Local energies of the spin-½ XY chain with a field along x

Each site n ∈ ℤ has a spin Sₙ of length ½ (ħ = 1), and

H = Σₙ [−SˣₙSˣₙ₊₁ − 0.75 SʸₙSʸₙ₊₁ − 0.5 Sˣₙ].

Bound the ground-state energy per site, e, by Barta's inequality with Jastrow functions.

Bounds are rounded outwards (lower ones down, upper ones and ⟨H⟩ up). Gaps come from the printed bounds.

No off-diagonal element in the z basis is positive. The ground state is then nonnegative, so for any ψ > 0, e is an average of the local energy Hψ/ψ per site over configurations, and at least its minimum.

For ψ = 1 the local energy is −0.3125 on the repeated pattern ↑, −0.6875 on ↑↓, −0.5625 on ↑↑↓ and −0.5 on ↑↑↑↓, and a search of all patterns finds nothing lower than −0.6875.

For ψ = Πₙ u^(2 SᶻₙSᶻₙ₊₁), lowering Sᶻₙ and lowering Sᶻₙ₊₁ multiplies ψ by u^(−2Sᶻₙ₋₁ − 2Sᶻₙ₊₂); lowering Sᶻₙ and raising Sᶻₙ₊₁, by u^(−2Sᶻₙ₋₁ + 2Sᶻₙ₊₂); lowering Sᶻₙ, by u^(−2Sᶻₙ₋₁ − 2Sᶻₙ₊₁) (with the values before the move).

pattern | local energy | at u = 8/9
↑ | −0.3125u⁻² | −0.3955
↑↓ | −0.6875u² | −0.5432
↑↑↓ | −11/24 − (5/48)u² | −0.5406
↑↑↑↓ | −0.375 − 0.0625(u⁻² + u²) | −0.5035
↑↑↓↓ | −0.25 − 0.21875u⁻² − 0.03125u² | −0.55155

Each piece of the local energy depends on at most four consecutive spins, so a configuration is a path through overlapping words, and the lowest is a cycle. The table shows a few, including the lowest from a search of them all, the pattern ↑↑↓↓, so e ≥ −0.5516.

A matrix-product state of bond dimension 16 gives e ≤ −0.517631. Each row below optimizes one factor for every product of z components of its type and of even degree. The factors printed above were simplified, so a row of the same type can do better. A gap is the distance to −0.517631 as a fraction of |e| ≈ 0.517631.

products | factors | e ≥ | gap | some lowest patterns | ⟨H⟩ in ψ | time
pairs, distance ≤ 1 | 1 | −0.549 | 6.1% | ↑↓, ↑↑↓↓ | −0.5144 | 0.01 s
pairs, distance ≤ 2 | 2 | −0.530 | 2.4% | ↑↓, ↑↑↓↓, ↑↑↑↓↓↓ | −0.51749 | 0.01 s
pairs, distance ≤ 3 | 3 | −0.5210 | 0.65% | ↑, ↑↓, ↑↑↓↑↓↓ | −0.51760 | 0.01 s
pairs, distance ≤ 4 | 4 | −0.5210 | 0.65% | ↑, ↑↓, ↑↑↓↓ | −0.51760 | 0.01 s
pairs, distance ≤ 5 | 5 | −0.5209 | 0.63% | ↑, ↑↓, ↑↑↓↓ | −0.51760 | 0.03 s
pairs, distance ≤ 6 | 6 | −0.5207 | 0.59% | ↑, ↑↓, ↑↑↓↓ | not computed | 0.1 s
degree ≤ 4, distance ≤ 5 | 15 | −0.51794 | 0.060% | ↑, ↑↓, ↑↑↓↓ | −0.517631 | 0.1 s
degree ≤ 4, distance ≤ 6 | 26 | −0.51780 | 0.033% | ↑↓, ↑↑↓↓, ↑↑↑↑↑↓ | not computed | 0.5 s

So local energies and that state give −0.51780 ≤ e ≤ −0.517631. The lower bound comes from the optimized factors of the row “degree ≤ 4, distance ≤ 6”, by a separate certificate that is not printed. For comparison, locally translation-invariant density matrices on six spins give e ≥ −0.517667 (0.1 s), a gap of 0.000036, which is 4.7 times narrower than the 0.000169 of local energies. Altogether, with those density matrices, −0.517667 ≤ e ≤ −0.517631.